The first gap of a non-separable three-dimensional optical lattice, without searching the zone

An atom in the infinite continuum has H = −(∂x² + 1.5∂y² + 1.5∂z²) + V, of period 2π in each coordinate, with

V = −2 C₁ − 1.5 C₂ − 2 C₃ + 0.4 C₄
C₁ = cos x
C₂ = cos y
C₃ = cos z
C₄ = cos 2x cos y cos z

All quantities are dimensionless, and Eₙ(k) is the nth Bloch level. Bound Δ = min E₂(k) − max E₁(k).

Bounds are rounded outwards (lower ones down, upper ones up). Percentages and bounds on Δ come from the printed numbers.

First compare with separable potentials. For factors in [−1, 1], a product falls short of 1 by at most the sum of their shortfalls, and is at most the mean of their squares. Both bounds are exact at the origin:

−2 + cos 2x + cos y + cos z ≤ C₄ ≤ 1/2 + (1/6) cos 4x + (1/6) cos 2y + (1/6) cos 2z
V ≥ V₋ = −0.8 − 2 cos x + 0.4 cos 2x − 1.1 cos y − 1.6 cos z
V ≤ V₊ = 0.2 − 2 cos x + (1/15) cos 4x − 1.5 cos y + (1/15) cos 2y − 2 cos z + (1/15) cos 2z

Their bands are sums of one-dimensional bands, whose edges are periodic or antiperiodic levels. Leaving out the constants:

axis | V₋: band 1 starts above | V₋: band 2 starts above | V₊: band 1 ends below
x | −0.959 | 0.422 | −1.063
y | −0.338 | 0.805 | −0.508
z | −0.630 | 0.907 | −0.850

So E₁ ≤ 0.2 − 1.063 − 0.508 − 0.85 = −2.221 and, exciting along y, E₂ ≥ −0.8 − 0.959 + 0.805 − 0.63 = −1.584. That proves Δ ≥ 0.637.

Next put walls at x, y, z = ±π. Every Bloch state is allowed by free (Neumann) walls, and every state within hard (Dirichlet) walls obeys any Bloch condition. So at all k, E₂ is at least the second free level N₂, and E₁ at most the first hard level D₁. The box's states separate by parity. Term by term V ≥ −(2×1 + 1.5×1 + 2×1 + 0.4×1) = −5.9, and subdividing the cell proves V ≥ v = −5.11.

The factor cosⁿ(x/2) vanishes on the walls, and has ⟨−∂x²⟩ = n²/(8n − 4) and ⟨cos hx⟩ = n!²/[(n − h)!(n + h)!]. The product with n = 3, 2 and 2 has kinetic energy 9/20 + 1/2 + 1/2, and ⟨C₁⟩ = 3/4, ⟨C₂⟩ = 2/3, ⟨C₃⟩ = 2/3 and ⟨C₄⟩ = 2/15. So D₁ ≤ −2.330, which with the bound from V₋ gives Δ ≥ 0.746.

N₂ is the least of the second all-even free level and the other parities' lowest ones.

In large bases of sines and cosines, Ritz's method and a Schur complement, with V ≥ −5.11 on the omitted functions, give:

walls | first function | its energy | lowest level | second level
free | 1 | 0 | [−2.482, −2.481] | [−0.072, −0.071]
free | sin(z/2) | 1.375 | [−0.701, −0.700] | –
free | sin(y/2) | 1.125 | [−1.08655, −1.08654] | –
free | sin(x/2) | 1.25 | [−0.945, −0.944] | –
free | sin(y/2) sin(z/2) | 2.5 | [0.764, 0.765] | –
free | sin(x/2) sin(z/2) | 2.625 | [0.955, 0.956] | –
free | sin(x/2) sin(y/2) | 2.375 | [0.594, 0.595] | –
free | sin(x/2) sin(y/2) sin(z/2) | 3.75 | [2.412, 2.413] | –
hard | cos(x/2) cos(y/2) cos(z/2) | −1.75 | [−2.39588, −2.39587] | –

So N₂ ≥ −1.08655, from the sin(y/2) level, D₁ ≤ −2.39587, and Δ ≥ 1.30932. Conversely, E₂ ≤ −1.08654 at k = (0, 1/2, 0) and E₁ ≥ −2.39588 at (1/2, 1/2, 1/2), so Δ ≤ 1.30934. Reflected in the walls, a box's states are Bloch states, and here the walls lose nothing within the precision. Smaller bases, with at least one function for each level, fall short of that upper bound on Δ as follows.

kinetic energy up to | free functions | N₂ ≥ | D₁ ≤ | Δ ≥ | relative shortfall | time
1 | 9 | −4.33 | −1.74 | −2.59 | 298% | 74 ms
2.5 | 23 | −3.28 | −1.74 | −1.54 | 218% | 0.2 s
5 | 53 | −1.55 | −2.33 | 0.78 | 40% | 80 ms
10 | 134 | −1.0920 | −2.3949 | 1.3029 | 0.49% | 81 ms
20 | 334 | −1.08655 | −2.39587 | 1.30932 | 0.0015% | 0.1 s

Moving one pair of walls to 0 and 2π gives N₂ ≥ −2.475 and D₁ ≤ −0.882 for x; N₂ ≥ −2.43 and D₁ ≤ −1.057 for y; N₂ ≥ −2.454 and D₁ ≤ −0.649 for z. Each of these fails to separate the bands.